Raising a lower bound a few operators at a time: 9 electrons in 6 orbitals of NC···Cl···SCH₃ with Cl 2.47 Å from C2 and 2.30 Å from S

The reacting complex NC···Cl···SCH₃, with Cl 2.47 Å from C2 and 2.30 Å from S, in a straight line. We keep 9 electrons in 6 localized ROHF/6-31G* orbitals of the doublet, and freeze the other 46. Filled in the mean field: 1 = s(S), 2 = σ(Cl–S), 3 = p(Cl), 4 = p(S). Half filled: 5 = sp(C2). Empty: 6 = σ*(Cl–S).

Let a_p and b_p remove an up and a down electron from orbital p, and E_pq = a_p†a_q + b_p†b_q. Then H = Σ h_pq E_pq + ½ Σ (pq|rs) (E_pq E_rs − δ_qr E_ps) is defined by these rounded integrals, with h_pq = h_qp and (pq|rs) = (qp|rs) = (rs|pq). Any others are set to zero. That can drop small repulsion integrals, apart from their mean field, which we add to h. With that and the rounding, this H is only a model of the active space. Energies are in millihartree.
h11 = −3353, h22 = −3257, h33 = −2858, h44 = −2914, h55 = −2037, h66 = −2882, h12 = −184, h15 = −10, h16 = 180, h25 = −174, h26 = 14, h34 = −40, h56 = 172
(11|11) = 571, (11|22) = 308, (11|33) = 205, (11|44) = 472, (11|55) = 135, (11|66) = 393, (22|22) = 461, (22|33) = 399, (22|44) = 303, (22|55) = 229, (22|66) = 392, (33|33) = 526, (33|44) = 211, (33|55) = 244, (33|66) = 324, (44|44) = 479, (44|55) = 135, (44|66) = 362, (55|55) = 601, (55|66) = 197, (66|66) = 401
(12|12) = 24, (14|14) = 94, (15|15) = 5, (16|16) = 63, (23|23) = 22, (24|24) = 10, (25|25) = 30, (26|26) = 107, (35|35) = 3, (36|36) = 13, (46|46) = 19, (56|56) = 22
(11|15) = −20, (11|16) = 8, (11|25) = 51, (11|26) = −102, (11|34) = −2, (11|56) = −55, (22|12) = 32, (22|15) = 10, (22|16) = −51, (22|25) = 41, (22|26) = 53, (22|34) = 6, (22|56) = −11, (33|12) = 12, (33|15) = 9, (33|16) = −36, (33|25) = 18, (33|26) = 114, (33|56) = 12, (44|12) = 12, (44|15) = −11, (44|16) = −8, (44|25) = 47, (44|26) = −85, (44|56) = −48, (55|15) = 20, (55|16) = −12, (55|25) = −85, (55|26) = 35, (55|34) = −2, (55|56) = 75, (66|12) = 18, (66|15) = −2, (66|16) = −22, (66|25) = 43, (66|26) = −13, (66|56) = −29
(12|15) = 9, (12|16) = −37, (12|25) = 7, (12|26) = −7, (12|34) = 3, (12|56) = −3, (13|14) = −2, (14|23) = 7, (14|24) = 8, (14|46) = −9, (15|16) = −16, (15|25) = −3, (15|26) = 5, (15|56) = 5, (16|25) = −6, (16|26) = −5, (16|34) = −4, (16|56) = −2, (23|24) = 5, (23|36) = 16, (23|46) = −3, (24|45) = 3, (24|46) = −13, (25|26) = −11, (25|56) = −21, (26|56) = 28, (45|46) = −5

E₀ is the lowest energy of this finite-basis H for 9 electrons with total spin 1/2. ⟨H⟩ is linear in the moments γ_pq = ⟨E_pq⟩ and Γ(pq|rs) = ⟨E_pq E_rs⟩ − δ_qr γ_ps, the spin-free one- and two-electron reduced density matrices (RDMs). As H is real, we can take the state to be real, with γ_pq = γ_qp and Γ(pq|rs) = Γ(rs|pq) = Γ(qp|sr). Minimizing ⟨H⟩ over all values of the moments that meet a chosen set of necessary conditions is a semidefinite program, and gives a lower bound (the variational 2-RDM method, or bootstrap).

Our operators are the excitations E_pq, the triplet excitations M_pq = √6 b_p†a_q, the singlet pairs S_pq = b_q a_p + b_p a_q, the triplet pairs T_pq = √6 a_q a_p, the hole pairs S† and T†, and c_p = √2 a_p and c†. The square roots only clear fractions. Averaging a state over all directions of its spin leaves γ and Γ unchanged, so we always do so, for trial states too. Then γ and Γ determine the averages of our operators' products. Normal ordering gives
⟨E_pq†E_rs⟩ = δ_pr γ_qs + Γ(qp|rs)
⟨M_pq†M_rs⟩ = 3δ_pr γ_qs − Γ(qp|rs) − 2Γ(qs|rp)
⟨S_pq†S_rs⟩ = Γ(pr|qs) + Γ(ps|qr)
⟨T_pq†T_rs⟩ = Γ(pr|qs) − Γ(ps|qr)
For holes, add 2δ_pq w_rs + 2δ_rs w_pq − δ_ps w_rq − δ_rq w_ps to each Γ(pq|rs), where w = δ − γ.

The N-representability conditions that we impose are:
- Sum rules, two for the number of electrons and one for the total spin: Σ γ_pp = 9, Σ_r Γ(pq|rr) = 8γ_pq and Σ Γ(pq|qp) = −24.
- Box bounds: 0 ≤ γ_pp ≤ 2, 0 ≤ Γ(pp|qq) ≤ 4, and any other γ is within ±1 and Γ within ±2.
- ⟨A†A⟩ ≥ 0 for each single operator A above.
- The square O†O has ⟨O†O⟩ ≥ 0 for every real combination O of the operators in a chosen basis, so that their moment matrix ⟨A†B⟩ is positive semidefinite. It has a block for each type of operator, and the constant 1 counts as type E. Complete blocks give the P (S, T), Q (S†, T†) and G (E, M) conditions.

This H is small enough to diagonalize, so we do that first. To make a trial state, we take the main kets of the exact lowest state, and optimize and round their amplitudes. This trial state, which we don't normalize, gives an upper bound. In its kets, pq creates the singlet pair a_p†b_q† + a_q†b_p†, pp creates a_p†b_p†, and a lone p creates a_p†.
ψ = 100|11 22 33 44 5⟩ − 14|11 33 44 66 5⟩ + 9|11 25 33 44 6⟩ + 5|11 33 44 66 2⟩ − 5|22 33 44 66 5⟩ − 4|11 22 33 44 6⟩ − 3|11 22 33 66 5⟩ + 3|11 26 33 44 5⟩ + 3|11 33 44 55 2⟩ − 3|12 33 44 66 5⟩ + 3|22 33 44 56 1⟩ − 2|11 33 44 55 6⟩ − 2|22 33 44 55 1⟩ − 2|22 33 44 55 6⟩ − |11 22 44 66 5⟩ + |26 33 44 55 1⟩
Its energy is U ≈ −16048.369, and its correlation energy, counted from its first ket, is 24. The orbitals hold 1.99, 1.94, 2.00, 2.00, 1.00 and 0.07 electrons. By the gap we mean U minus the lower bound, and by a gain or loss a rise or fall of the lower bound. We also solve with complete blocks beforehand, and use that bound and E₀ to judge our progress and decide when to stop.

We start with the operators that come nearest to annihilating ψ, those whose ⟨A†A⟩ in ψ is under 0.2 times its average over all states with this number and spin:
Block E: all but the constant, E11, E22, E33, E44, E51, E52, E53, E54, E55, E61, E62, E63, E64 and E65
Block M: all but M51, M52, M53, M54, M55, M61, M62, M63, M64 and M65
Block S: S16, S26, S36, S46, S55, S56, S66
Block S†: all but S22†, S25†, S56† and S66†
Block T: T16, T26, T36, T46, T56
Block T†: all but T25† and T56†
Block c: c6
Block c†: all but c5† and c6†
The bound is then −17417.

At each step we look for single operators or small groups that would rule out the current minimizer, and shortlist them, mainly by cheap estimates that use ψ. We try each candidate by solving again, and keep the one that raises the bound most per operator. Those that we show or work through are picked afterwards: the winner, and a sample that favours large gains and violations. Choices are made before rounding, and ties or very near ties are broken arbitrarily. Gains, losses and computed bounds follow from the rounded gaps, so a very small gain or loss shows as zero. Moments, matrix entries, weights and other diagnostics are each rounded from unrounded values, so they can disagree in the last digits, or show as zero when small. Numbers are computed in floating point unless they are called proved. Proved bounds are rounded outwards, and the windows between them come from the printed numbers, as do percentages. By the minimizer we mean the optimal moments, taken near their analytic centre if they aren't unique.

The dual solution is a certificate: it writes ⟨H⟩ as the bound plus nonnegative terms, such as weighted squares. A term's slack is its value in ψ, so the slacks add up to the gap and show where the bound, or ψ, falls short. In a tight certificate, an operator's square can therefore have a large weight only if the operator nearly annihilates ψ. A certificate's split into squares isn't unique, so squares that we quote in different places can come from different splits. In tables, O combines the new operators, and perhaps some already in the basis, so that its square has a negative average at the minimizer.

Step 1. The gap is 1369. We try 30 candidates, and show 8.
Slack in each block or other part of the certificate, leaving out any that rounds to zero: box bounds 1027, single operators 313, E 2, M 23, S† 3, T† 1.
Terms with most slack, taking at most one from each block: the square of S66† with weight 50 has 191; 107(2 + Γ(26|26)) has 185.
The off-diagonal moments that lower the minimizer's energy most, relative to ψ, are Γ(11|26) = 1.69 (−0.05 in ψ; coefficient −204 in ⟨H⟩, counting every term with this moment), γ16 = −1 (−0.03 in ψ; coefficient 360 in ⟨H⟩) and Γ(26|44) = 2 (−0.05 in ψ; coefficient −170 in ⟨H⟩).
add | O | ⟨O†O⟩ | in ψ | gain
E52 | E52 − E56 | −4.2 | 0.76 | 211
E62 | E62 + 0.7 E15 − 0.7 E16 | −5.4 | 1.8 | 366
M62 | M16 + 0.9 M62 | −10 | 4.4 | 352
S22 | S22 + 0.8 S55 + 0.7 S66 | −10 | 3.2 | 248
S22, S25, S44 | S66 + 0.8 S22 + 0.8 S25 + 0.7 S44 | −18 | 3.9 | 698
S25 | S25 − 0.9 S55 | −5.2 | 1.1 | 273
S25† | S25† − S55† | −10 | <0.1 | 386
S56† | S44† − S56† | −7.8 | 1.0 | 107
We keep S25†, which puts a singlet pair into σ(Cl–S) and sp(C2).

Step 2. The gap is 983. We try 29 candidates, and show 7.
Slack by part: box bounds 899, single operators 67, E 2, M 7, S 3, S† 4, T† 1.
Terms with most slack: 107(2 + Γ(26|26)) has 185; 63(2 + Γ(16|16)) has 120.
Off the diagonal, the energy is lowered most by γ16 = −1 (−0.03 in ψ; coefficient 360 in ⟨H⟩), Γ(26|44) = 2 (−0.05 in ψ; coefficient −170 in ⟨H⟩) and Γ(11|26) = 1.53 (−0.05 in ψ; coefficient −204 in ⟨H⟩).
The minimizer has Γ(16|56) = 2 (0.00 in ψ; coefficient −4 in ⟨H⟩), Γ(11|66) = 2.38 (0.12 in ψ), γ55 = 1.45, γ66 = 1.21, Γ(16|61) = −1.19, Γ(55|66) = 1.78 and Γ(56|65) = −0.21. For O = M16 + 0.9 M65,
⟨O†O⟩ = [3γ66 − 2Γ(11|66) − Γ(16|61)] + 0.81[3γ55 − 2Γ(55|66) − Γ(56|65)] − 5.4Γ(16|56) = 0.06 + 0.81 − 10.80 = −9.93, against 2.4 in ψ.
Adding M65 would constrain Γ(26|56), Γ(25|56), Γ(15|56) and Γ(16|56), whose box-bound terms have slack 110 + 77 + 20 + 8 = 215. It gains 136.
Other candidates:
add | O | ⟨O†O⟩ | in ψ | gain
M62 | M62 + 0.8 M16 − 0.8 M56 | −17 | 5.4 | 361
E62 | E62 + 0.8 E15 − 0.8 E16 | −5.6 | 1.8 | 361
E63 | E36 + 0.9 E63 | −3.0 | 1.5 | 37
M61 | M61 + 0.8 M15 − 0.8 M16 | −17 | 5.3 | 229
S66† | S25† + S66† | −8.0 | 3.7 | 348
T56† | T12† + T56† | −8.0 | 2.8 | 53
We keep M62, which moves an electron from σ(Cl–S) to σ*(Cl–S) and flips its spin.

Step 3. The gap is 622. We try 30 candidates.
Terms with most slack: 63(2 + Γ(16|16)) has 120; 42(2 − Γ(25|56)) has 77.
Off the diagonal, the energy is lowered most by Γ(11|25) = −2.00 (−0.09 in ψ; coefficient 102 in ⟨H⟩), Γ(25|44) = −1.59 (−0.09 in ψ; coefficient 94 in ⟨H⟩) and Γ(16|16) = −2 (−0.10 in ψ; coefficient 63 in ⟨H⟩).
As a check, we then solve for each operator not yet in block E, with these gains: the constant → 7; E11 → 7; E22 → 7; E33 → 9; E44 → 7; E51 → 109; E52 → 142; E53 → 5; E54 → 19; E55 → 34; E61 → 210; E62 → 52; E63 → 23; E64 → 46; E65 → 82.
And for each not yet in block M: M51 → 87; M52 → 88; M53 → 5; M54 → 25; M55 → 91; M61 → 212; M63 → 25; M64 → 53; M65 → 39.
And for each not yet in block S: S11 → 150; S12 → 20; S13 → 0; S14 → 0; S15 → 17; S22 → 61; S23 → 0; S24 → 0; S25 → 5; S33 → 25; S34 → 0; S35 → 0; S44 → 58; S45 → 0.
And for each not yet in block S†: S22† → 78; S56† → 155; S66† → 224.
The best of these is also the best of our candidates. We keep S66†, which puts a singlet pair into σ*(Cl–S).

Step 4. The gap is 398. We try 29 candidates, and show 12.
Terms with most slack: 42(2 − Γ(25|56)) has 77; 32(2 − Γ(15|16)) has 63.
(a) The minimizer has Γ(45|46) = 2 (0.00 in ψ; coefficient −10 in ⟨H⟩), Γ(44|44) = 0 (2.00 in ψ), γ44 = 1.00, γ55 = 1.41, γ66 = 0.95, Γ(55|66) = 1.38 and Γ(56|65) = −0.03. For O = S44† − 0.9 S56†,
⟨O†O⟩ = [4 − 4γ44 + 2Γ(44|44)] + 0.81[2 − γ55 − γ66 + Γ(55|66) + Γ(56|65)] − 3.6Γ(45|46) = 0.00 + 0.80 − 7.20 = −6.40, against 0.80 in ψ.
Adding S56† would constrain Γ(25|56), Γ(15|16), Γ(15|26), Γ(45|46) and 2 more, whose box-bound terms have slack 77 + 63 + 32 + 20 + 23 = 215. It gains 207.
(b) For O = S44 − 0.8 S56,
⟨O†O⟩ = 2Γ(44|44) + 0.64[Γ(55|66) + Γ(56|65)] − 3.2Γ(45|46) = 0.00 + 0.86 − 6.40 = −5.54, against 4.0 in ψ.
Adding S44 would constrain Γ(45|46), whose box-bound term has slack 20. It gains 20.
Gains from other candidates: E44, E51 and E52 → 250; E52 → 154; E61 → 79; M51 → 87; M52 → 89; M55 → 96; S11 → 59; S22 → 48; S22† → 107; T56† → 57.
We keep S56†, which puts a singlet pair into sp(C2) and σ*(Cl–S).

Step 5. The gap is 191.0. We try 27 candidates, and show 10.
The minimizer has Γ(25|25) = −2 (0.00 in ψ; coefficient 30 in ⟨H⟩), γ22 = 1.73, γ55 = 1.33, Γ(22|22) = 1.46 and Γ(55|55) = 0.70. For O = S22† + S55†,
⟨O†O⟩ = [4 − 4γ22 + 2Γ(22|22)] + [4 − 4γ55 + 2Γ(55|55)] + 4Γ(25|25) = 0.00 + 0.08 − 8.00 = −7.92, against 0.10 in ψ.
Adding S22† gains 105.4.
Other candidates:
add | O | ⟨O†O⟩ | in ψ | gain
E44 | E26 − 0.6 E44 | −0.56 | 1.5 | 16.0
E52 | E25 + 0.9 E52 | −2.7 | 0.85 | 64.0
E62 | E15 + 0.5 E26 + 0.4 E62 | −0.19 | 0.21 | 9.8
E64 | E24 + 0.5 E64 | −0.27 | 0.56 | 4.4
M52 | M25 − 0.9 M52 | −8.5 | 2.4 | 86.2
M64 | M24 + 0.5 M64 | −1.1 | 1.7 | 16.8
M65 | M65 + 0.9 M66 − 0.7 M25 | −0.79 | 2.9 | 18.2
S22 | S55 + 0.8 S22 | −3.1 | 2.5 | 54.7
T25†, T56† | T25† − 0.8 T56† | −3.0 | 1.7 | 53.5
We keep S22†, which puts a singlet pair into σ(Cl–S). To see why S22† and S66† go together, note that S22†|11 33 44 66 5⟩ = S66†|11 22 33 44 5⟩. These kets have amplitudes −14 and 100 in ψ, so they cancel in S22† + 0.14 S66†. Its square averages to 0.0016 in ψ, against 0.077 for S22† alone. The new certificate has S22† in the square of S22† + 0.31 S25† + 0.24 S16† + 0.23 S66† + 0.09 S55† + …, with weight 82, and its cross terms with S22† supply all of the coefficient 30 of Γ(25|25) in ⟨H⟩.

If a square averages to −v at the minimizer, forcing it up to zero should raise the bound by about kv²/2, where k is its stiffness. A new operator often gains more than that, since it allows other squares too. One extra solve gives the stiffness of every square: 1/k = gᵀ(∇²Φ)⁻¹g, where g is the gradient of that average with respect to the independent moments, and Φ = −μ Σ log det is the interior-point solver's barrier, summed over the blocks and scalar inequalities, at the central path's point with μ = gap/200. These estimates can be a poor guide, so we leave them out at steps where box bounds account for much of the gap, and out of a step's table, or its set of worked examples, if that has an estimate far above the gap.

Step 6. The gap is 85.6. We try 29 candidates, and show 9.
Slack by part: single operators 3, M 15, S 2, S† 64, T† 2.
Terms with most slack: the square of S66† − 0.86 S12† + 0.81 S25† − 0.78 S56† + … with weight 18 has 56; the square of M15 − 0.37 M16 + 0.2 M22 + 0.16 M62 + … with weight 71 has 11.
(a) The minimizer has Γ(55|66) = 1.07 (0.06 in ψ), γ26 = 0.32 (−0.02 in ψ; coefficient 28 in ⟨H⟩), Γ(26|55) = −0.52 (−0.03 in ψ; coefficient 70 in ⟨H⟩), γ22 = 1.79, γ66 = 0.84, Γ(22|55) = 2.15, Γ(25|52) = −1.07, Γ(25|56) = 0.80 and Γ(56|65) = 0.22. For O = M56 − 0.5 M52,
⟨O†O⟩ = [3γ66 − 2Γ(55|66) − Γ(56|65)] + 0.25[3γ22 − 2Γ(22|55) − Γ(25|52)] − [3γ26 − Γ(25|56) − 2Γ(26|55)] = 0.16 + 0.54 − 1.20 = −0.50, against 1.0 in ψ.
Adding M52 would give the enlarged matrix the lowest eigenvalue −0.68, whose eigenvector's square has stiffness 79, which suggests a gain of 18. It gains 17.3.
(b) The minimizer has Γ(16|25) = 0.37 (0.01 in ψ; coefficient −12 in ⟨H⟩), Γ(16|61) = −0.83 (−0.06 in ψ; coefficient 63 in ⟨H⟩) and Γ(16|65) = 0.03. For O = E52 − 0.8 E16 − 0.7 E56,
⟨O†O⟩ = [γ22 + Γ(25|52)] + 0.64[γ66 + Γ(16|61)] + 0.49[γ66 + Γ(56|65)] − 1.6Γ(16|25) − 1.4[γ26 + Γ(25|56)] + 1.12Γ(16|65) = 0.72 + 0.01 + 0.52 − 0.59 − 1.57 + 0.03 = −0.88, against 0.81 in ψ.
Adding E52 would give eigenvalue −0.46 and stiffness 70, so we expect 7.4. It gains 9.4.
(c) The minimizer has Γ(26|44) = 1.17 (−0.05 in ψ; coefficient −170 in ⟨H⟩), Γ(44|44) = 0.24 (2.00 in ψ), Γ(26|62) = −0.63 (−0.03 in ψ; coefficient 107 in ⟨H⟩), γ44 = 1.12, γ55 = 1.28, Γ(44|55) = 1.36 and Γ(55|55) = 0.61. For O = E26 − 0.8 E44 + 0.6 E55,
⟨O†O⟩ = [γ66 + Γ(26|62)] + 0.64[γ44 + Γ(44|44)] + 0.36[γ55 + Γ(55|55)] − 1.6Γ(26|44) + 1.2Γ(26|55) − 0.96Γ(44|55) = 0.21 + 0.87 + 0.68 − 1.87 − 0.62 − 1.31 = −2.04, against 1.1 in ψ.
Adding E44 and E55 would give eigenvalue −1.1 and stiffness 130, so we expect 79. They gain 64.2, and separately they gain 19.6 and 30.5.
Gains from other candidates: E44, E55 and E62 → 73.6; E55 → 30.5; M55 → 22.8; S22 → 1.9; S25 → 1.0; T25† and T56† → 52.5.
We keep E44 and E55. Note that E55|11 22 33 44 5⟩ = 0.5 E44|11 22 33 44 5⟩. So this ket of ψ is annihilated by E55 − 0.5 E44. Its square averages to 0.007 in ψ, against 1.0 for E55 alone. The new certificate has E44 in the square of E55 + 0.64 E56 + 0.63 E26 − 0.48 E44 + …, with weight 91, and its cross terms with E44 supply −55 of the coefficient −170 of Γ(26|44) in ⟨H⟩.

Step 7. The gap is 21.38. We try 27 candidates, and show 9.
Slack by part: single operators 0.4, E 5.6, M 5.6, S 0.6, S† 8.9, T† 0.3.
Terms with most slack: the square of S25† + 0.74 S22† + 0.68 S11† − 0.65 S12† + … with weight 43 has 6; the square of E55 + 0.66 E56 + 0.6 E26 − 0.48 E44 + … with weight 91 has 5; the square of M15 − 0.36 M26 − 0.18 M22 + 0.14 M62 + … with weight 81 has 4.2.
The minimizer has Γ(56|56) = −0.10 (0.00 in ψ; coefficient 22 in ⟨H⟩) and Γ(55|56) = −0.06 (−0.01 in ψ; coefficient 150 in ⟨H⟩). For A = S55, B = S66, C = S56 and D = S11,
⟨A†A⟩ = 2Γ(55|55) = 0.270
⟨A†B⟩ = 2Γ(56|56) = −0.1923, ⟨B†B⟩ = 2Γ(66|66) = 0.206
⟨A†C⟩ = 2Γ(55|56) = −0.1265, ⟨B†C⟩ = 2Γ(56|66) = 0.0250, ⟨C†C⟩ = Γ(55|66) + Γ(56|65) = 0.120
⟨A†D⟩ = 2Γ(15|15) = 0.014, ⟨B†D⟩ = 2Γ(16|16) = −0.284, ⟨C†D⟩ = 2Γ(15|16) = −0.03, ⟨D†D⟩ = 2Γ(11|11) = 3.92
So O = A + 0.9B + 0.8C + 0.07D has ⟨O†O⟩ = −0.017, against 0.075 in ψ.
Adding S11 would give eigenvalue −0.011 and stiffness 190, so we expect 0.01. It gains 0.15.
Other candidates:
add | lowest eigenvector of the enlarged matrix | eigenvalue −v | eigenvector's square in ψ | k | kv²/2 | gain
E52 | 0.7 E16 + 0.5 E56 − 0.4 E52 − 0.08 E66 + … | −0.28 | 0.14 | 88 | 3.4 | 6.99
E61 | 0.6 E25 − 0.6 E16 + 0.3 E15 − 0.2 E61 + … | −0.036 | 0.077 | 490 | 0.32 | 0.69
E62 | 0.8 E15 + 0.4 E26 + 0.3 E62 + 0.2 E55 + … | −0.20 | 0.12 | 140 | 2.8 | 9.35
M52 | 0.9 M16 − 0.2 M52 + 0.2 M26 + 0.2 M12 + … | −0.12 | 0.15 | 130 | 0.94 | 2.17
M65 | 0.6 M25 − 0.4 M26 − 0.4 M16 + 0.2 M65 + … | −0.028 | 0.076 | 460 | 0.18 | 0.50
S12 | 0.7 S26 − 0.5 S66 − 0.3 S16 + 0.07 S12 + … | −0.0081 | 0.032 | 95 | <0.01 | 0.06
S22 | 0.7 S66 + 0.5 S55 − 0.4 S26 + 0.1 S22 + … | −0.060 | 0.024 | 160 | 0.29 | 0.85
T56† | 0.9 T12† + 0.3 T56† + 0.1 T15† − 0.08 T16† + … | −0.37 | 0.30 | 25 | 1.7 | 5.31
We keep E62, which moves an electron from σ(Cl–S) to σ*(Cl–S). Note that E26|11 33 44 66 5⟩ = E62|11 22 33 44 5⟩. These kets have amplitudes −14 and 100 in ψ, so they cancel in E26 + 0.14 E62. Its square averages to 0.0059 in ψ, against 0.043 for E26 alone. The new certificate has E62 in the square of E26 + 0.92 E55 + 0.84 E15 + 0.24 E62 + …, with weight 52, and its cross terms with E62 supply 25 of the coefficient 107 of Γ(26|26) in ⟨H⟩.

Step 8. The gap is 12.03. We try 25 candidates, and show 9.
Terms with most slack: the square of S25† + 0.69 S22† + 0.63 S26† + 0.47 S11† + … with weight 44 has 3.1; the square of E55 + 0.74 E56 + 0.65 E26 − 0.46 E44 + … with weight 78 has 3.0; the square of M25 + 0.65 M11 + 0.65 M22 + 0.48 M26 + … with weight 23 has 1.2.
The minimizer has Γ(22|66) = 0.098 (0.04 in ψ), Γ(25|56) = 0.312 (0.16 in ψ; coefficient −42 in ⟨H⟩), Γ(26|26) = −0.325 (−0.27 in ψ; coefficient 107 in ⟨H⟩), γ22 = 1.93, γ55 = 1.01, γ66 = 0.117, Γ(26|55) = 0.01, Γ(26|62) = −0.053 and Γ(55|55) = 0.03. For O = M26 + 0.2 M55 − 0.15 M62,
⟨O†O⟩ = [3γ66 − 2Γ(22|66) − Γ(26|62)] + 0.04[3γ55 − 3Γ(55|55)] + 0.0225[3γ22 − 2Γ(22|66) − Γ(26|62)] − 0.34[2Γ(25|56) + Γ(26|55)] + 0.9Γ(26|26) = 0.208 + 0.118 + 0.127 − 0.216 − 0.293 = −0.056, against 0.056 in ψ.
Adding M55 would give eigenvalue −0.086 and stiffness 260, so we expect 1.0. It gains 1.90.
Other candidates:
add | eigenvector | −v | in ψ | k | kv²/2 | gain
E22 | 0.7 E55 − 0.4 E66 − 0.3 E22 + 0.3 E56 + … | −0.0063 | 0.0066 | 1400 | 0.03 | 0.23
E33 | 0.5 E26 − 0.5 E44 + 0.4 E33 + 0.3 E56 + … | −0.011 | 0.013 | 2300 | 0.14 | 0.56
E51 | 0.7 E56 + 0.5 E55 + 0.4 E26 + 0.1 E51 + … | −0.012 | 0.029 | 1200 | 0.09 | 0.80
E52 | 0.9 E56 − 0.3 E52 + 0.3 E16 − 0.1 E26 + … | −0.090 | 0.050 | 96 | 0.39 | 1.97
E65 | 0.7 E26 − 0.5 E25 + 0.3 E65 − 0.2 E16 + … | −0.025 | 0.028 | 750 | 0.23 | 1.01
M61 | 0.8 M16 − 0.3 M22 − 0.3 M25 − 0.06 M61 + … | −0.0073 | 0.019 | 930 | 0.02 | 0.14
S22 | 0.8 S66 + 0.5 S55 + 0.1 S22 − 0.1 S26 + … | −0.059 | 0.027 | 240 | 0.42 | 0.69
T25†, T56† | 0.9 T25† − 0.3 T15† + 0.3 T16† + 0.2 T26† + … | −0.055 | 0.080 | 420 | 0.64 | 1.36
We keep E52, which moves an electron from σ(Cl–S) to sp(C2).

Step 9. The gap is 10.06. We try 29 candidates, and show 12.
Slack by part: single operators 0.1, E 3.5, M 1.9, S 0.5, S† 3.7, T† 0.4.
(a) The minimizer has Γ(56|56) = −0.054 (0.00 in ψ; coefficient 22 in ⟨H⟩), Γ(26|56) = −0.11 (−0.04 in ψ; coefficient 56 in ⟨H⟩), Γ(22|55) = 1.95, Γ(25|52) = −0.90, Γ(25|55) = −0.09, Γ(55|55) = 0.057 and Γ(66|66) = 0.061. For O = S55 + S66 + 0.3 S25,
⟨O†O⟩ = 2Γ(55|55) + 2Γ(66|66) + 0.09[Γ(22|55) + Γ(25|52)] + 4Γ(56|56) + 1.2Γ(25|55) + 1.2Γ(26|56) = 0.114 + 0.122 + 0.095 − 0.216 − 0.108 − 0.132 = −0.125, against 0.12 in ψ.
Adding S25 would give eigenvalue −0.069 and stiffness 75, so we expect 0.18. It gains 0.56.
(b) The minimizer has Γ(22|66) = 0.16 (0.04 in ψ). For A = M26, B = M62, C = M55 and D = M65,
⟨A†A⟩ = 3γ66 − 2Γ(22|66) − Γ(26|62) = 0.201
⟨A†B⟩ = −3Γ(26|26) = 0.91, ⟨B†B⟩ = 3γ22 − 2Γ(22|66) − Γ(26|62) = 5.54
⟨A†C⟩ = −2Γ(25|56) − Γ(26|55) = −0.53, ⟨B†C⟩ = −2Γ(25|56) − Γ(26|55) = −0.53, ⟨C†C⟩ = 3γ55 − 3Γ(55|55) = 2.90
⟨A†D⟩ = −3Γ(26|56) = 0.32, ⟨B†D⟩ = 3γ25 − 2Γ(25|66) − Γ(26|65) = −0.24, ⟨C†D⟩ = −3Γ(55|56) = 0.08, ⟨D†D⟩ = 3γ55 − 2Γ(55|66) − Γ(56|65) = 2.75
So O = A − 0.2B + 0.15C − 0.13D has ⟨O†O⟩ = −0.056, against 0.064 in ψ.
Adding M55 and M65 would give eigenvalue −0.078 and stiffness 780, so we expect 2.4. They gain 2.73, and separately they gain 0.54 and 0.35.
Gains from other candidates: E22 → 0.16; E33 → 1.22; E33 and E65 → 2.54; E61 → 0.76; M51 → 0.24; M52 → 0.70; S11 → 0.06; S22 → 0.59; S22 and S25 → 1.49; T56† → 0.27.
We keep M55 and M65.

Step 10. The gap is 7.33. We try 27 candidates, and show 7.
Slack by part: E 3.2, M 1.5, S 0.3, S† 1.7, T† 0.6.
Terms with most slack: the square of E55 + 0.74 E56 + 0.51 E26 − 0.47 E44 + … with weight 79 has 2.4; the square of M26 + 0.62 M11 − 0.15 M62 − 0.15 M12 + … with weight 49 has 1.2.
add | eigenvector | −v | in ψ | k | kv²/2 | gain
E22, E33 | 0.4 E55 + 0.4 E33 − 0.4 E22 + 0.4 E56 + … | −0.034 | 0.0084 | 2100 | 1.2 | 2.49
E33 | 0.6 E26 − 0.5 E44 + 0.4 E33 + 0.3 E56 + … | −0.021 | 0.012 | 2000 | 0.44 | 1.21
E65 | 0.5 E26 + 0.4 E55 + 0.4 E56 + 0.1 E65 + … | −0.0073 | 0.017 | 4800 | 0.13 | 0.44
M61 | 0.7 M16 − 0.7 M26 + 0.2 M25 − 0.07 M61 + … | −0.020 | 0.023 | 1400 | 0.28 | 0.55
S22 | 0.8 S66 + 0.6 S55 + 0.2 S56 + 0.1 S22 + … | −0.039 | 0.021 | 480 | 0.37 | 0.43
S22, S25 | 0.8 S66 + 0.5 S55 + 0.2 S25 + 0.1 S22 + … | −0.088 | 0.026 | 180 | 0.70 | 0.89
T56† | 0.9 T26† − 0.4 T12† − 0.3 T15† − 0.1 T56† + … | −0.021 | 0.032 | 550 | 0.12 | 0.26
We keep E22 and E33. Note that E44|11 22 33 44 5⟩ = E33|11 22 33 44 5⟩. So this ket of ψ is annihilated by E44 − E33. Its square averages to 0.004 in ψ, against 4.0 for E44 alone. The new certificate has E33 in the square of E55 + 0.98 E26 + 0.65 E56 − 0.55 E44 + 0.48 E33 + …, with weight 56.

Step 11. The gap is 4.84. We try 27 candidates, and show 7.
add | eigenvector | −v | in ψ | k | kv²/2 | gain
E51 | 0.7 E26 + 0.4 E56 + 0.3 E55 + 0.08 E51 + … | −0.0052 | 0.0086 | 6700 | 0.09 | 0.41
E61 | 0.8 E16 − 0.4 E26 − 0.3 E15 + 0.08 E61 + … | −0.010 | 0.0068 | 19000 | 1.0 | 0.94
M52 | 0.5 M15 − 0.5 M16 + 0.5 M12 + 0.04 M52 + … | −0.0024 | 0.0092 | 5600 | 0.02 | 0.05
M61 | 0.8 M16 − 0.6 M26 + 0.1 M62 − 0.08 M61 + … | −0.027 | 0.015 | 2200 | 0.80 | 0.97
S22 | 0.7 S55 + 0.6 S66 + 0.3 S56 + 0.09 S22 + … | −0.022 | 0.013 | 1300 | 0.31 | 0.25
S22, S25 | 0.7 S66 + 0.6 S55 + 0.1 S25 + 0.1 S22 + … | −0.038 | 0.014 | 410 | 0.30 | 0.35
T56† | 0.8 T12† + 0.6 T15† − 0.1 T26† + 0.07 T56† + … | −0.0080 | 0.0081 | 1200 | 0.04 | 0.23
We keep M61, which moves an electron from s(S) to σ*(Cl–S) and flips its spin. Note that M16|22 33 44 66 5⟩ = −M61|11 22 33 44 5⟩. These kets have amplitudes −5 and 100 in ψ, so they cancel in M16 − 0.05 M61. Its square averages to 0.0093 in ψ, against 0.024 for M16 alone.

Step 12. The gap is 3.87. We try 26 candidates, and show 11.
Slack by part: E 1.56, M 1.08, S 0.22, S† 0.86, T† 0.15.
Terms with most slack: the square of E55 + 0.89 E26 + 0.64 E56 − 0.54 E66 + … with weight 72 has 1.2; the square of M26 − 0.44 M16 − 0.43 M15 − 0.19 M25 + … with weight 55 has 0.7; the square of S11† + 0.54 S33† + 0.38 S44† − 0.38 S15† + … with weight 63 has 0.38.
(a) The minimizer has Γ(15|26) = −0.07 (−0.02 in ψ; coefficient 10 in ⟨H⟩) and Γ(26|62) = −0.048 (−0.025 in ψ; coefficient 107 in ⟨H⟩). For A = E15, B = E26, C = E62 and D = E65,
⟨A†A⟩ = γ55 + Γ(15|51) = 0.0103
⟨A†B⟩ = Γ(15|62) = 0.0049, ⟨B†B⟩ = γ66 + Γ(26|62) = 0.0546
⟨A†C⟩ = Γ(15|26) = −0.069, ⟨B†C⟩ = Γ(26|26) = −0.277, ⟨C†C⟩ = γ22 + Γ(26|62) = 1.89
⟨A†D⟩ = Γ(15|56) = −0.065, ⟨B†D⟩ = Γ(26|56) = −0.061, ⟨C†D⟩ = γ25 + Γ(26|65) = −0.05, ⟨D†D⟩ = γ55 + Γ(56|65) = 0.99
So O = A + 0.7B + 0.15C + 0.1D has ⟨O†O⟩ = −0.0056, against 0.010 in ψ.
Adding E65 would give eigenvalue −0.0080 and stiffness 7000, so we expect 0.22. It gains 0.46.
(b) The minimizer has γ55 = 1.012 (0.998 in ψ) and Γ(11|25) = −0.12 (−0.09 in ψ; coefficient 102 in ⟨H⟩). For A = T15†, B = T12† and C = T25†,
⟨A†A⟩ = 6 − 3γ11 − 3γ55 + Γ(11|55) − Γ(15|51) = 0.010
⟨A†B⟩ = −3γ25 + Γ(11|25) − Γ(12|51) = −0.0007, ⟨B†B⟩ = 6 − 3γ11 − 3γ22 + Γ(11|22) − Γ(12|21) = 0.004
⟨A†C⟩ = −3γ12 + Γ(12|55) − Γ(15|52) = −0.0239, ⟨B†C⟩ = 3γ15 + Γ(12|25) − Γ(15|22) = −0.009, ⟨C†C⟩ = 6 − 3γ22 − 3γ55 + Γ(22|55) − Γ(25|52) = 0.043
So O = A + 0.7B + 0.6C has ⟨O†O⟩ = −0.010, against 0.015 in ψ.
Adding T25† would give eigenvalue −0.0069 and stiffness 3200, so we expect 0.08. It gains 0.10.
Gains from other candidates: E11 → 0.07; E51, E61 and E65 → 1.19; E61 → 0.56; E63 → 0.01; E64 → 0.03; M51 → 0.18; M52 → 0.12; S22 → 0.28; S22 and S25 → 0.36.
We keep E61, which moves an electron from s(S) to σ*(Cl–S).

Step 13. The gap is 3.31. We try 25 candidates, and show 9.
(a) The minimizer has Γ(15|51) = −1.007 (−0.993 in ψ; coefficient 5 in ⟨H⟩) and Γ(15|56) = −0.07 (−0.04 in ψ; coefficient 10 in ⟨H⟩). For A = E15, B = E26, C = E62 and D = E65,
⟨A†A⟩ = γ55 + Γ(15|51) = 0.0081
⟨A†B⟩ = Γ(15|62) = 0.0025, ⟨B†B⟩ = γ66 + Γ(26|62) = 0.0559
⟨A†C⟩ = Γ(15|26) = −0.035, ⟨B†C⟩ = Γ(26|26) = −0.281, ⟨C†C⟩ = γ22 + Γ(26|62) = 1.89
⟨A†D⟩ = Γ(15|56) = −0.075, ⟨B†D⟩ = Γ(26|56) = −0.053, ⟨C†D⟩ = γ25 + Γ(26|65) = −0.04, ⟨D†D⟩ = γ55 + Γ(56|65) = 1.01
So O = A + 0.6B + 0.1C + 0.1D has ⟨O†O⟩ = −0.0027, against 0.0063 in ψ.
Adding E65 would give eigenvalue −0.0080 and stiffness 6600, so we expect 0.21. It gains 0.44.
(b) The minimizer has Γ(56|56) = −0.0361 (0.00 in ψ; coefficient 22 in ⟨H⟩), Γ(22|22) = 1.92, Γ(25|25) = 0.005, Γ(26|26) = −0.281, Γ(55|55) = 0.0374 and Γ(66|66) = 0.0723. For O = S66 + 0.9 S55 + 0.14 S22,
⟨O†O⟩ = 2Γ(66|66) + 1.62Γ(55|55) + 0.0392Γ(22|22) + 3.6Γ(56|56) + 0.56Γ(26|26) + 0.504Γ(25|25) = 0.1446 + 0.0606 + 0.0753 − 0.1300 − 0.1574 + 0.0025 = −0.0044, against 0.049 in ψ.
Adding S22 would give eigenvalue −0.017 and stiffness 2100, so we expect 0.30. It gains 0.20.
Gains from other candidates: E63 → 0.01; M51 → 0.03; M51 and M52 → 0.07; M52 → 0.01; S12, S22 and S25 → 0.27; S22 and S25 → 0.24; T25† → 0.02.
We keep E65, which moves an electron from sp(C2) to σ*(Cl–S).

Step 14. The gap is 2.871. We try 22 candidates, and show 10.
Slack by part: E 1.41, M 0.49, S 0.12, S† 0.71, T† 0.14.
Terms with most slack: the square of E55 + 0.73 E26 + 0.69 E56 − 0.54 E44 + … with weight 70 has 1.1; the square of M26 − 0.15 M62 − 0.12 M66 − 0.12 M15 + … with weight 72 has 0.42; the square of S26† − 0.59 S16† + 0.49 S11† + 0.35 S25† + … with weight 46 has 0.34.
add | eigenvector | −v | in ψ | k | kv²/2 | gain
E11 | 0.6 E55 + 0.4 E56 + 0.3 E12 − 0.3 E11 + … | −0.0013 | 0.0027 | 51000 | 0.043 | 0.141
E51 | 0.5 E16 − 0.5 E26 − 0.4 E55 − 0.05 E51 + … | −0.0016 | 0.0042 | 52000 | 0.067 | 0.191
M51 | 0.9 M16 + 0.3 M26 + 0.1 M12 + 0.019 M51 + … | −0.00086 | 0.00081 | 25000 | 0.009 | 0.032
S11, S22, S25 | 0.7 S66 + 0.6 S55 + 0.2 S56 + 0.2 S26 + … | −0.023 | 0.0063 | 700 | 0.19 | 0.177
S12 | 0.8 S55 + 0.5 S56 + 0.3 S66 − 0.018 S12 + … | −0.00061 | 0.0089 | 6500 | 0.001 | 0.008
S22 | 0.7 S55 + 0.6 S66 + 0.4 S56 + 0.08 S22 + … | −0.015 | 0.0087 | 1400 | 0.16 | 0.141
S33 | 0.8 S55 + 0.5 S56 + 0.3 S66 + 0.009 S33 + … | −0.00031 | 0.0090 | 6800 | <0.001 | 0.005
S44 | 0.8 S55 + 0.5 S56 + 0.3 S66 + 0.01 S44 + … | −0.00035 | 0.0088 | 6600 | <0.001 | 0.005
T25†, T56† | 0.9 T12† + 0.4 T15† + 0.2 T25† − 0.2 T34† + … | −0.0016 | 0.0023 | 54 | <0.001 | 0.026
T56† | 0.9 T12† − 0.3 T16† + 0.2 T34† + 0.017 T56† + … | −0.00056 | 0.0010 | 65 | <0.001 | 0.018
We keep E51, which moves an electron from s(S) to sp(C2).

With 17 operators added, the bound is −16051.049 and the gap is 2.680. We stop here, because little is left to gain in this way.

To judge what completing one block would gain, we can add up kv²/2 over the negative eigenvectors that it would have at the last minimizer:
block | lowest eigenvalue | Σ kv²/2 | gain
E | −0.0033 | 0.043 | 0.206
M | −0.00061 | 0.007 | 0.024
S | −0.032 | 0.30 | 0.233
T | 0.064 | 0 | 0.000
T† | −0.00064 | <0.001 | 0.021
Completing every block, which gives all of P, Q and G, would leave a gap of 2.216. Adding the T1 and T2 conditions as well, ⟨O†O + OO†⟩ ≥ 0 for every cubic O, would leave 0.554.

A cheaper search takes the candidate with the highest score per operator at each step, without trying the others. Let −v be the lowest eigenvalue that the candidate's block would have at the minimizer, and s the average in ψ of that eigenvector's square. To offset the factors √6, we divide the violations in blocks M, T and T† by 3 before comparing them. From the same start, each score picks up to 13 operators, and stops sooner if it finds no candidate that fits. These are its picks, and the gap after each:
By the violation v: S66† → 1102; S25† → 635; S56† → 459; S22† → 127.4; E52 → 76.8; E44 → 57.7; E55 → 15.86; S22 and S25 → 14.05; E62 → 9.58; M62 → 8.57; E33 → 7.59; E65 → 6.99.
By the relative violation v/(v + s): S25† → 983; S22† → 906; S56† → 713; S25 → 610; S15 → 598; S66† → 125.4; E52 → 76.5; T25† → 76.3; E55 → 47.7; the constant → 26.09; E44 → 14.03; E64 → 13.99; E62 → 9.60.
By their product v²/(v + s): S66† → 1102; S25† → 635; S56† → 459; S22† → 127.4; E52 → 76.8; E44 and E55 → 15.86; S22 and S25 → 14.05; E62 → 9.58; E33 → 8.94; M62 → 7.59; E65 → 6.99.
The search above left 4.84 after 13 operators.

The sum-of-squares certificate for the conditions that we chose, rounded to rational numbers and verified in exact arithmetic, proves E₀ ≥ −16051.050. These are some of its main squares:
weight | operator | slack
138 | E16 − 0.23 E15 + 0.13 E44 − 0.13 E12 + … | 0.17
136 | S11† + 0.17 S44† + 0.09 S22† − 0.08 S15† + … | 0.06
86 | E55 + 0.65 E56 + 0.59 E26 − 0.52 E66 + … | 0.90
77 | M26 − 0.15 M62 − 0.12 M66 + 0.1 M55 + … | 0.40
59 | S55† − 0.71 S25† + 0.11 S22† − 0.05 S12† + … | 0.07
30 | E26 + 0.73 E15 − 0.52 E44 + 0.43 E33 + … | 0.10
Since E16 puts an electron into the nearly full s(S), it nearly annihilates ψ, and its square averages to only 0.0078 there.

With the trial state, we have proved −16051.050 ≤ E₀ ≤ −16048.368, a window of 2.682, or 11% of ψ's correlation energy. Our earlier diagonalization gave E₀ ≈ −16048.867, so the lower bound is off by 2.183 and the upper by 0.499.